Local energies for atoms coupled to cavities on a wheel with seven spokes

The bonds ⟨ij⟩ are 1–2, 1–7, 1–8, 2–3, 2–8, 3–4, 3–8, 4–5, 4–8, 5–6, 5–8, 6–7, 6–8, 7–8. N bosonic excitations hop by −Σ t(bᵢ†bⱼ + bⱼ†bᵢ). On sites 1, 2, 3, 4, 5, 6 and 7 a two-level atom holds at most one, at energy δ, and elsewhere a cavity holds any number, at energy 0. Enclose the lowest eigenvalue E₀ for
  (a) N = 3; t = 1; δ = −1
  (b) N = 3; t = 1; δ = −8

Bounds are rounded outwards (lower ones down, upper ones up). Percentages come from the rounded numbers as printed.

(a) Use the symmetric wavefunction ψ of the N positions, labelled by the sites' occupations. A hop from a site with n bosons then carries a factor n. No off-diagonal element is positive, so by Perron–Frobenius some ground state is nonnegative and has every symmetry. Up to the site permutations (1 2 3 4 5 6 7) and (1 2)(3 7)(4 6), the amplitudes (with their weights) are ψ₁ on 11100000 (42), ψ₂ on 11010000 (84), ψ₃ on 11001000 (42), ψ₄ on 11000001 (42), ψ₅ on 10101000 (42), ψ₆ on 10100001 (42), ψ₇ on 10010001 (42), ψ₈ on 10000002 (21), ψ₉ on 00000003 (1). The weight w counts the configurations that share an amplitude, times N!/Π nᵢ!. H is symmetric for the squared norm Σ wψ², and ⟨H⟩ = Σ wψ(Hψ)/Σ wψ². On the amplitudes, H acts as
  (Hψ)₁ = −3ψ₁ − 2ψ₂ − 2ψ₄ − ψ₆
  (Hψ)₂ = −ψ₁ − 4ψ₂ − ψ₃ − ψ₄ − ψ₅ − ψ₆ − ψ₇
  (Hψ)₃ = −2ψ₂ − 3ψ₃ − ψ₄ − 2ψ₅ − 2ψ₇
  (Hψ)₄ = −2ψ₁ − 2ψ₂ − ψ₃ − 2ψ₄ − 2ψ₆ − 2ψ₈
  (Hψ)₅ = −2ψ₂ − 2ψ₃ − 5ψ₅ − 2ψ₆ − ψ₇
  (Hψ)₆ = −ψ₁ − 2ψ₂ − 2ψ₄ − 2ψ₅ − 2ψ₆ − 2ψ₇ − 2ψ₈
  (Hψ)₇ = −2ψ₂ − 2ψ₃ − ψ₅ − 2ψ₆ − 4ψ₇ − 2ψ₈
  (Hψ)₈ = −4ψ₄ − 4ψ₆ − 4ψ₇ − 3ψ₈ − ψ₉
  (Hψ)₉ = −21ψ₈
The row sums are −8, −10, −10, −11, −12, −13, −13, −16, −21, so E₀ ≥ −21 (Gershgorin).

For any positive ψ, the lowest level is a weighted average of the entry-by-entry ratios Hψ/ψ, as the overlap of ψ with that nonnegative ground state shows. So the least ratio is a lower bound (Barta), while ⟨H⟩ is an upper bound. ψ = (1, 2, 2, 2, 2, 2, 2, 3, 5) gives Hψ = (−13, −19, −20, −22, −24, −27, −28, −38, −63), with ratios of about −13, −9.5, −10, −11, −12, −13.5, −14, −12.67, −12.6. The least gives E₀ ≥ −14, and ⟨H⟩ = (−546 − 3192 − 1680 − 1848 − 2016 − 2268 − 2352 − 2394 − 315)/(42 + 336 + 168 + 168 + 168 + 168 + 168 + 189 + 25) ≤ −11.5998.

ψ = (3, 3, 3, 4, 4, 5, 5, 8, 14) gives Hψ = (−28, −36, −37, −49, −47, −61, −62, −94, −168), with ratios of about −9.33, −12, −12.33, −12.25, −11.75, −12.2, −12.4, −11.75, −12. The least gives E₀ ≥ −62/5 = −12.4, and ⟨H⟩ = (−3528 − 9072 − 4662 − 8232 − 7896 − 12810 − 13020 − 15792 − 2352)/(378 + 756 + 378 + 672 + 672 + 1050 + 1050 + 1344 + 196) = −2763/232 ≤ −11.9094.

Hence −12.4 ≤ E₀ ≤ −11.9094, a gap of 5.5% of the trial energy's depth below the best unsymmetrized configuration (at −3). Numerically (uncertified) E₀ ≈ −11.9611, so the lower bound has 89% of the slack.

(b) Now
  (Hψ)₁ = −24ψ₁ − 2ψ₂ − 2ψ₄ − ψ₆
  (Hψ)₂ = −ψ₁ − 25ψ₂ − ψ₃ − ψ₄ − ψ₅ − ψ₆ − ψ₇
  (Hψ)₃ = −2ψ₂ − 24ψ₃ − ψ₄ − 2ψ₅ − 2ψ₇
  (Hψ)₄ = −2ψ₁ − 2ψ₂ − ψ₃ − 16ψ₄ − 2ψ₆ − 2ψ₈
  (Hψ)₅ = −2ψ₂ − 2ψ₃ − 26ψ₅ − 2ψ₆ − ψ₇
  (Hψ)₆ = −ψ₁ − 2ψ₂ − 2ψ₄ − 2ψ₅ − 16ψ₆ − 2ψ₇ − 2ψ₈
  (Hψ)₇ = −2ψ₂ − 2ψ₃ − ψ₅ − 2ψ₆ − 18ψ₇ − 2ψ₈
  (Hψ)₈ = −4ψ₄ − 4ψ₆ − 4ψ₇ − 10ψ₈ − ψ₉
  (Hψ)₉ = −21ψ₈
The row sums are −29, −31, −31, −25, −33, −27, −27, −23, −21, so E₀ ≥ −33.

ψ = (3, 4, 5, 2, 6, 3, 3, 2, 2) gives Hψ = (−87, −122, −148, −61, −183, −85, −88, −54, −42), with ratios of about −29, −30.5, −29.6, −30.5, −30.5, −28.33, −29.33, −27, −21. The least gives E₀ ≥ −61/2 = −30.5, and ⟨H⟩ = (−10962 − 40992 − 31080 − 5124 − 46116 − 10710 − 11088 − 2268 − 84)/(378 + 1344 + 1050 + 168 + 1512 + 378 + 378 + 84 + 4) ≤ −29.9138.

ψ = (8, 13, 15, 6, 20, 9, 9, 5, 4) gives Hψ = (−239, −392, −450, −181, −603, −258, −266, −150, −105), with ratios of about −29.875, −30.15, −30, −30.17, −30.15, −28.67, −29.56, −30, −26.25. The least gives E₀ ≥ −181/6 ≥ −30.1667, and ⟨H⟩ = (−80304 − 428064 − 283500 − 45612 − 506520 − 97524 − 100548 − 15750 − 420)/(2688 + 14196 + 9450 + 1512 + 16800 + 3402 + 3402 + 525 + 16) ≤ −29.9713.

Hence −30.1667 ≤ E₀ ≤ −29.9713, a gap of 3.3% of the trial energy's depth below the best unsymmetrized configuration (at −24). Numerically E₀ ≈ −29.9835, so the lower bound has 94% of the slack.